Freezing one spin at a time: a lower bound for an 11-site piece of the triangular lattice in the attractive Hubbard model

The sites, with one orbital each, lie on a triangular grid:

 1   2   3   4   5   6
   7           8   9  10  11

The 15 nearest-neighbour bonds are 1–2–3–4–5–6, 8–9–10–11, 1–7, 2–7, 4–8, 5–8, 5–9, 6–9 and 6–10. The Hamiltonian is H = −t Σ hᵢⱼ + U Σ nᵢ↑nᵢ↓, where hᵢⱼ = Σσ (c†ᵢσ cⱼσ + h.c.) hops along a bond. Here t = 1 and U = −4, so energies are in units of t.

We bound E₀, the lowest energy of this finite lattice model with six electrons, from below using only 11×11 matrices.

Bounds are rounded outwards (lower ones down, upper ones up), unless marked “about”. Gaps and percentages come from the printed numbers.

The one-electron levels are −3.2404, −2.2143, −1.5778, −0.6685, −0.0934, 0.5392, 1 (twice), 1.5205, 1.6751 and 2.0597, so six free electrons close a shell below a gap of 0.9093. Minimizing the one-body part and the interaction separately gives about −26.07. From above, the best determinant found gives −18.015 and a Lanczos vector of spin 0 over 27,225 determinants gives E₀ ≤ −19.415, a correlation energy of 1.400.

Every multiplet has a state with three electrons of each spin. Write H = H↑ + H↓, where H↑ has the up spins' one-body terms and half of the interaction. The down electrons don't move in H↑ (a Falicov–Kimball model), so its minimum is found by freezing them on three sites, lowering those by 2, and filling the lowest three levels. H↓ has the same minimum. There are 165 patterns, in 129 symmetry classes, and all were bounded in interval arithmetic in <0.01 s. These are the lowest eight and the highest two. A bond is cut if just one of its ends holds a frozen electron.

frozen on | equivalent patterns | bonds cut | moving electrons there | energy ≥
{2, 5, 10} | 1 | 10 | 1.95 | −10.0208
{2, 4, 9} | 1 | 10 | 1.95 | −9.9891
{2, 4, 10} | 1 | 9 | 1.87 | −9.9663
{2, 8, 10} | 1 | 9 | 1.91 | −9.9575
{2, 4, 6} | 1 | 9 | 1.91 | −9.9300
{1, 4, 9} | 2 | 9 | 1.91 | −9.8667
{1, 5, 10} | 2 | 9 | 1.91 | −9.8607
{2, 6, 8} | 1 | 9 | 1.93 | −9.8384
{6, 8, 11} | 1 | 7 | 1.43 | −8.9995
{6, 9, 11} | 1 | 6 | 1.48 | −8.9787

With {2, 5, 10} frozen, the filled levels are −4.113, −3.236 and −2.671, and the next is −0.926. No pattern cuts more than its 10 bonds. Before rounding, the filled levels add up to the table's first energy, so E₀ ≥ 2×(−10.0208) = −20.0416. That closes 91% of the distance from −26.07 to the upper bound and leaves 45% of the correlation energy.

Nothing yet makes the frozen and the moving electrons share one density, as the two spins do at Sᶻ = 0 in any multiplet. Adding Σ wᵢ(nᵢ↑ − nᵢ↓) to H↑ and subtracting it from H↓ leaves H unchanged, and keeps the halves mirror images. A moving electron now pays wᵢ and a frozen one −wᵢ. The table gives mean densities per spin and site for the pattern above, each rounded on its own, and tuned values of w, with w₁ = 0.

equivalent sites | frozen | moving | trial state | w
1, 7 | 0 | 0.13 | 0.27 | 0
2 | 1 | 0.66 | 0.42 | −0.27
3 | 0 | 0.08 | 0.11 | 0.41
4 | 0 | 0.14 | 0.40 | −0.07
5 | 1 | 0.57 | 0.28 | 0.02
6 | 0 | 0.14 | 0.26 | 0.02
8 | 0 | 0.15 | 0.26 | 0.13
9 | 0 | 0.17 | 0.28 | −0.08
10 | 1 | 0.72 | 0.40 | −0.2
11 | 0 | 0.09 | 0.06 | 0.54

lowest patterns now | bonds cut | filled levels' sum ≥ | Σw over the pattern | energy ≥
{1, 3, 9} | 8 | −9.4950 | 0.33 | −9.8250
{1, 4, 9} | 9 | −9.9744 | −0.15 | −9.8244
{2, 6, 8} | 9 | −9.9440 | −0.12 | −9.8240
{1, 6, 8} | 8 | −9.6740 | 0.15 | −9.8240
{1, 4, 6} | 8 | −9.8736 | −0.05 | −9.8236
{2, 5, 10} | 10 | −10.2730 | −0.45 | −9.8230

So E₀ ≥ 2×(−9.8250) = −19.6500, and the gap shrinks by 62%, to 17% of the correlation energy. For other U and electron numbers N the same steps give:

U | N | a lowest pattern at w = 0 | bonds cut | E₀ ≥ | with tuned w | E₀ ≤ (determinant)
0.5 | 6 | {3, 6, 11} | 6 | −13.809 | −13.670 | −13.629
2 | 6 | {3, 8, 11} | 6 | −13.199 | −12.735 | −12.340
4 | 6 | {3, 8, 11} | 6 | −12.650 | −11.985 | −10.721
8 | 6 | {1, 3, 11} | 5 | −12.047 | −11.373 | −8.660
16 | 6 | {1, 7, 11} | 3 | −11.636 | −10.955 | −7.395
−4 | 2 | {5} | 4 | −7.898 | −7.687 | −7.258
−4 | 4 | {2, 9} | 7 | −14.369 | −13.941 | −12.994
−4 | 8 | {1, 3, 5, 10} | 11 | −24.689 | −24.504 | −22.404
−4 | 10 | {1, 3, 6, 8, 11} | 11 | −28.826 | −28.332 | −26.361
−4 | 12 | {1, 3, 6, 7, 8, 11} | 11 | −31.954 | −31.631 | −29.811